A correlation in the Ising antiferromagnet on a two-dimensional net with coordination 5 and 6

The infinite net has sites A, B, C and D in each cell (x,y). The bonds are A–B, A–C, A–C(0,−1), A–D, A–D(0,−1), B–B(0,1), B–C(−1,0), B–D, B–D(0,−1), C–C(0,1), C–D and their translates, where a bare letter means cell 0. Each site has a spin + or −, and δᵢⱼ is 1 for equal spins and 0 otherwise. The Boltzmann weight has a factor (3/4)^δᵢⱼ for each bond. Up to a shift of the energy's zero, that is H = −ΣJσᵢσⱼ with βJ = −0.144. Bound ⟨δᵢⱼ⟩ on sites C and D, averaged over the lattice's symmetries, in any periodic Gibbs state.

Bounds are rounded outwards (lower ones down, upper ones up), and the gaps between them come from the printed numbers.

Averaging over lattice symmetries and reversing all spins keeps a state Gibbs. In a Gibbs state any finite set of free sites has Boltzmann probabilities given its boundary (the Dobrushin–Lanford–Ruelle equations), but the boundary's distribution is unknown. So any quantity's average lies between its least and greatest conditional mean, and terms that average to zero by symmetry may be added to it first. The tables give these conditional means, with one boundary state for each distinct row of means, and in each ⟨X⟩ is the wanted average.

Let site 0 = A be free, with the boundary 1 = B, 2 = C, 3 = C(0,−1), 4 = D, 5 = D(0,−1). Take X = δ₀₁ and Y = (δ₂₄ + δ₃₅)/2. By symmetry ⟨X⟩ = ⟨Y⟩.
boundary | odds +:− | X | Y | X − (1/5)(X − Y) | X + (3/8)(X − Y)
+++++ | 243:1024 | 0.1918 | 1 | 0.353 | −0.111
++++− | 27:64 | 27/91 | 1/2 | 307/910 | 0.220
+++−− | 3:4 | 3/7 | 0 | 0.343 | 0.589
++−+− | 3:4 | 3/7 | 1 | 0.543 | 0.214
++−−− | 4:3 | 4/7 | 1/2 | 0.557 | 67/112
+−−−− | 64:27 | 64/91 | 1 | 0.763 | 0.592
X − (1/5)(X − Y) is least at ++++−, so ⟨X⟩ ≥ 307/910. X + (3/8)(X − Y) is greatest at ++−−−, so ⟨X⟩ ≤ 67/112.

Let sites 0 = A and 1 = B be free, with the boundary 2 = C, 3 = C(0,−1), 4 = D, 5 = D(0,−1), 6 = B(0,1), 7 = B(0,−1), 8 = C(−1,0). Take X = δ₀₁, Y = (δ₀₆ + δ₀₇)/2, V = (δ₂₅ + δ₃₄)/2 and W = (δ₂₄ + δ₃₅)/2. By symmetry ⟨Y⟩ = ⟨V⟩ and ⟨X⟩ = ⟨W⟩.
boundary | odds ++:+−:−+:−− | X | Y | V | W | X + (1/15)(Y − V) − (1/53)(X − W) | X + (2/15)(Y − V)
+++++++ | 19683:110592:82944:262144 | 0.593 | 0.274 | 1 | 1 | 0.552 | 0.496
++++++− | 2187:6912:9216:16384 | 0.535 | 0.262 | 1 | 1 | 0.495 | 0.437
+++++−+ | 2187:6912:9216:16384 | 0.5352 | 1/2 | 1 | 1 | 0.511 | 0.469
+++++−− | 243:432:1024:1024 | 181/389 | 1/2 | 1 | 1 | 0.442 | 0.399
++++−−+ | 243:432:1024:1024 | 181/389 | 0.752 | 1 | 1 | 0.459 | 0.432
++++−−− | 243:243:1024:576 | 117/298 | 0.767 | 1 | 1 | 0.389 | 0.362
+++−+++ | 243:768:576:1024 | 181/373 | 0.387 | 1/2 | 1/2 | 0.478 | 0.470
+++−++− | 27:48:64:64 | 13/29 | 75/203 | 1/2 | 1/2 | 0.441 | 0.431
+++−+−+ | 27:48:64:64 | 13/29 | 1/2 | 1/2 | 1/2 | 0.449 | 0.448
+++−+−− | 27:27:64:36 | 9/22 | 1/2 | 1/2 | 1/2 | 0.411 | 0.409
+++−−−+ | 27:27:64:36 | 9/22 | 50/77 | 1/2 | 1/2 | 0.421 | 0.429
+++−−−− | 432:243:1024:324 | 108/289 | 0.666 | 1/2 | 1/2 | 0.3872 | 0.396
++−−+++ | 9:16:12:12 | 3/7 | 25/49 | 0 | 0 | 0.454 | 0.497
++−−++− | 12:12:16:9 | 3/7 | 24/49 | 0 | 0 | 0.453 | 0.494
++−−+−+ | 12:12:16:9 | 3/7 | 1/2 | 0 | 0 | 0.454 | 0.495
++−−−−+ | 192:108:256:81 | 3/7 | 337/637 | 0 | 0 | 0.456 | 0.499
++−−−−− | 3072:972:4096:729 | 3/7 | 0.544 | 0 | 0 | 0.457 | 0.501
+−+++++ | 2187:12288:5184:16384 | 0.51525 | 0.40160 | 1/2 | 1/2 | 0.508 | 0.50213
+−+++−+ | 243:768:576:1024 | 181/373 | 1/2 | 1/2 | 1/2 | 0.486 | 0.485
+−++−−+ | 27:48:64:64 | 13/29 | 128/203 | 1/2 | 1/2 | 0.458 | 0.466
+−+−+++ | 81:256:108:192 | 3/7 | 337/637 | 0 | 1 | 0.475 | 0.499
+−+−++− | 9:16:12:12 | 3/7 | 25/49 | 0 | 1 | 0.473 | 0.497
+−+−+−+ | 9:16:12:12 | 3/7 | 1/2 | 0 | 1 | 0.473 | 0.495
+−−++++ | 81:256:108:192 | 3/7 | 337/637 | 1 | 0 | 0.389 | 0.366
+−−+++− | 9:16:12:12 | 3/7 | 25/49 | 1 | 0 | 0.388 | 0.363
+−−++−+ | 9:16:12:12 | 3/7 | 1/2 | 1 | 0 | 0.38715 | 0.362
X + (1/15)(Y − V) − (1/53)(X − W) is least at +−−++−+, so ⟨X⟩ ≥ 0.3871. X + (2/15)(Y − V) is greatest at +−+++++, so ⟨X⟩ ≤ 0.5022.

Using every such identity gives a linear program for the boundary states' probabilities. Each row below adds one set of free sites, which replaces any that it contains. Gaps are relative to |⟨δᵢⱼ⟩ − 1/2|, the distance from random states, which is 0.0555 at the last row's midpoint.
region added | unknowns | ⟨δᵢⱼ⟩ ≥ | ⟨δᵢⱼ⟩ ≤ | gap | time
each single site | 30 | 0.388 | 0.512 | 223% | 0.02 s
D(0,−1), A | 40 | 0.389 | 0.509 | 216% | 0.02 s
A, B | 56 | 0.427 | 0.462 | 63% | 0.02 s
C(0,−1), A | 120 | 0.427 | 0.462 | 63% | 0.05 s
D(0,−1), A, B | 64 | 0.427 | 0.462 | 63% | 0.02 s
A, D, A(0,1) | 100 | 0.430 | 0.459 | 52% | 0.04 s
A, C, D, A(0,1) | 36 | 0.430 | 0.459 | 52% | 0.01 s
A, B, C, D, A(0,1) | 128 | 0.4400 | 0.4484 | 15% | 0.07 s
D(0,−1), A, B, C, D, A(0,1) | 72 | 0.4400 | 0.4482 | 15% | 0.04 s
D(0,−1), A, B, C, D, A(0,1), B(0,1) | 256 | 0.4411 | 0.4479 | 12% | 0.6 s

In row 9, the range is [0.4229, 0.4587] from one region and its own symmetries alone, the same with identities between single sites and [0.4400, 0.4483] with those between pairs. With the weight (3/4)^(δᵢⱼ) changed to w^(δᵢⱼ), row 9 gives [0.3465, 0.4365] at w = 2/5, [0.4012, 0.4309] at w = 3/5, [0.4601, 0.4627] at w = 5/6 and [0.4780, 0.4785] at w = 10/11.